Certified bond orders and charges of catechol in the Pariser–Parr–Pople model

The molecule is C₆H₆O₂, with the SMILES Oc1ccccc1O. Its eight heavy atoms, numbered in that order, have one π orbital each, and the eight bonds are 1–2–…–8 and 2–7. The Hamiltonian is H = −t Σ hᵢⱼ + Σ εᵢnᵢ + U Σ nᵢ↑nᵢ↓ + Σ Vᵢⱼ(nᵢ − zᵢ)(nⱼ − zⱼ), where hᵢⱼ = Σσ (c†ᵢσ cⱼσ + h.c.) hops along a bond. Here t = 2.4 eV and U = 11.26 eV. The site energy εᵢ is −12 eV on oxygens 1 and 8, and 0 elsewhere. The core charge zᵢ is 2 on atoms 1 and 8, and 1 elsewhere. The geometry is idealized as flat, with bonds of 1.4 Å, regular rings and radial bonds from the rings. The last sum has each pair of atoms once. At r Å apart, Vᵢⱼ is Ohno's form U/√(1 + (Ur/14.4)²) rounded to 0.01 eV, which at the shortest distances gives 7.59 eV at 1.40 Å, 5.25 eV at 2.425 Å and 4.68 eV at 2.80 Å.

Consider the lowest state of this finite lattice model with 10 π electrons and total spin S = Sᶻ = 0, or the equal mixture if there are several. We bound its expectation values of 12 local operators X, such as h₄₅, n₁, n₄↑n₄↓ and S₄·S₅. A bond's order is ⟨hᵢⱼ⟩/2.

Bounds are rounded outwards (lower ones down, upper ones up, after a tiny safety margin that can shift even round values). Ratios and percentages come from the printed numbers.

The Hückel levels are −12.593, −12.402, −4.584, −2.309, −2.094, 2.471, 2.589 and 4.923 eV, so 10 free electrons close a shell below a gap of 4.565 eV. Atom by atom, the frontier orbitals are (0.12, −0.52, −0.06, 0.46, 0.46, −0.06, −0.52, 0.12) at −2.094 eV and (0.05, −0.31, 0.57, −0.28, −0.28, 0.57, −0.31, 0.05) at 2.471 eV. A Lanczos vector of spin 0 over 3136 determinants shows that the lowest singlet has ⟨H⟩ ≤ −41.0551 eV, against −40.2520 eV for the best determinant found, a correlation energy of 0.8031 eV. So that singlet's ⟨X⟩ lies between the least and greatest values over all moments that obey its ceiling on ⟨H⟩, make ⟨A†B⟩ a positive semidefinite matrix, and have ⟨A†Z⟩ = 0 for Z = Σnᵢ − 10 and the total Sᶻ and S⁺. They are also invariant under spin rotations and the symmetry (1↔8, 2↔7, 3↔6, 4↔5). A and B run over 1, cᵢσ, nᵢ, nᵢ↑nᵢ↓, cᵢ↑cᵢ↓ and the spins Sᵢ and the families below, together with adjoints, spin-rotated images and i ↔ j.

level | added | moments | ⟨H⟩ ≥ | room under the ceiling | room/correlation energy | seconds for all X
1 | nᵢ↓cᵢ↑ on the 8 atoms | 160 | −44.0557 | 3.0006 | 374% | 1.8
2 | c†c and cc on all 28 pairs (the D, Q and G conditions); Sᶻᵢcⱼ↑ + S⁻ᵢcⱼ↓ on the 8 bonds | 826 | −41.1899 | 0.1348 | 17% | 78
3 | nᵢcⱼ↑ on the 8 bonds; c†ⱼ↓cᵢ↑cᵢ↓ on the 8 bonds; Sᶻᵢcₖ↑ + S⁻ᵢcₖ↓ on the 10 pairs i, k two bonds apart | 1673 | −41.1532 | 0.0981 | 12% | 250
4 | stationarity conditions, ⟨[H, A†B]⟩ = 0, true of any eigenstate, for A and B of the form cᵢ↑ or nᵢ↓cᵢ↑ | 1711 | −41.1531 | 0.0980 | 12% | 270

Each end of each interval on ⟨X⟩ has its own verified certificate.

X | free electrons | level 1 | level 2 | level 3 | level 4 | symmetry-averaged trial state
h₁₂ | 0.319 | [−0.22, 1.30] | [0.44, 0.77] | [0.470, 0.746] | [0.581, 0.638] | 0.607
h₂₃ | 1.321 | [0.10, 1.92] | [1.00, 1.44] | [1.032, 1.412] | [1.138, 1.316] | 1.241
h₂₇ | 1.294 | [−0.20, 1.94] | [0.88, 1.39] | [0.919, 1.353] | [1.040, 1.243] | 1.152
h₃₄ | 1.331 | [0.11, 1.97] | [1.02, 1.49] | [1.060, 1.458] | [1.169, 1.359] | 1.275
h₄₅ | 1.333 | [−0.15, 2.00] | [0.99, 1.52] | [1.035, 1.485] | [1.152, 1.381] | 1.280
h₄₅ − h₁₂ | 1.014 | [−0.94, 1.85] | [0.34, 0.96] | [0.390, 0.916] | [0.538, 0.774] | 0.673
n₁ | 1.975 | [1.50, 2.01] | [1.840, 1.950] | [1.8490, 1.9428] | [1.8862, 1.9098] | 1.9029
n₄ | 1.018 | [0.60, 1.45] | [0.934, 1.105] | [0.946, 1.093] | [0.998, 1.041] | 1.018
n₁↑n₁↓ | 0.975 | [0.51, 1.01] | [0.842, 0.950] | [0.8503, 0.9431] | [0.8863, 0.9135] | 0.9038
n₄↑n₄↓ | 0.259 | [0.00, 0.56] | [0.144, 0.263] | [0.156, 0.259] | [0.170, 0.243] | 0.210
S₁·S₂ | −0.010 | [−0.41, 0.41] | [−0.056, −0.009] | [−0.0522, −0.0120] | [−0.0444, −0.0165] | −0.0292
S₄·S₅ | −0.166 | [−0.70, 0.70] | [−0.34, −0.13] | [−0.319, −0.138] | [−0.300, −0.153] | −0.224

Level 2 proves that bond 4–5 has a higher order than 1–2. Level 4 proves that the interaction lowers ⟨n₄↑n₄↓⟩. No level proves that the interaction lowers ⟨S₄·S₅⟩ or that atom 4 has a negative π charge, as in the trial state. Subtracting level 4's intervals of h₄₅ and h₁₂ would give [0.514, 0.800], 1.21 times as wide as bounding the difference itself. Stationarity narrows the intervals by 19% for S₄·S₅ up to 79% for h₁₂.

A worse trial state raises the ceiling. At level 3 the interval for h₁₂ then grows like this:

ceiling raised by | room | interval | width/√room
0 | 0.0981 | [0.470, 0.746] | 0.88
0.1 | 0.1981 | [0.408, 0.800] | 0.88
0.3 | 0.3981 | [0.318, 0.874] | 0.88
1 | 1.0981 | [0.108, 1.031] | 0.88

From the first row to the third, the width goes as the room to the power 0.50, near the ½ expected if the least energy at fixed ⟨X⟩ is quadratic in ⟨X⟩.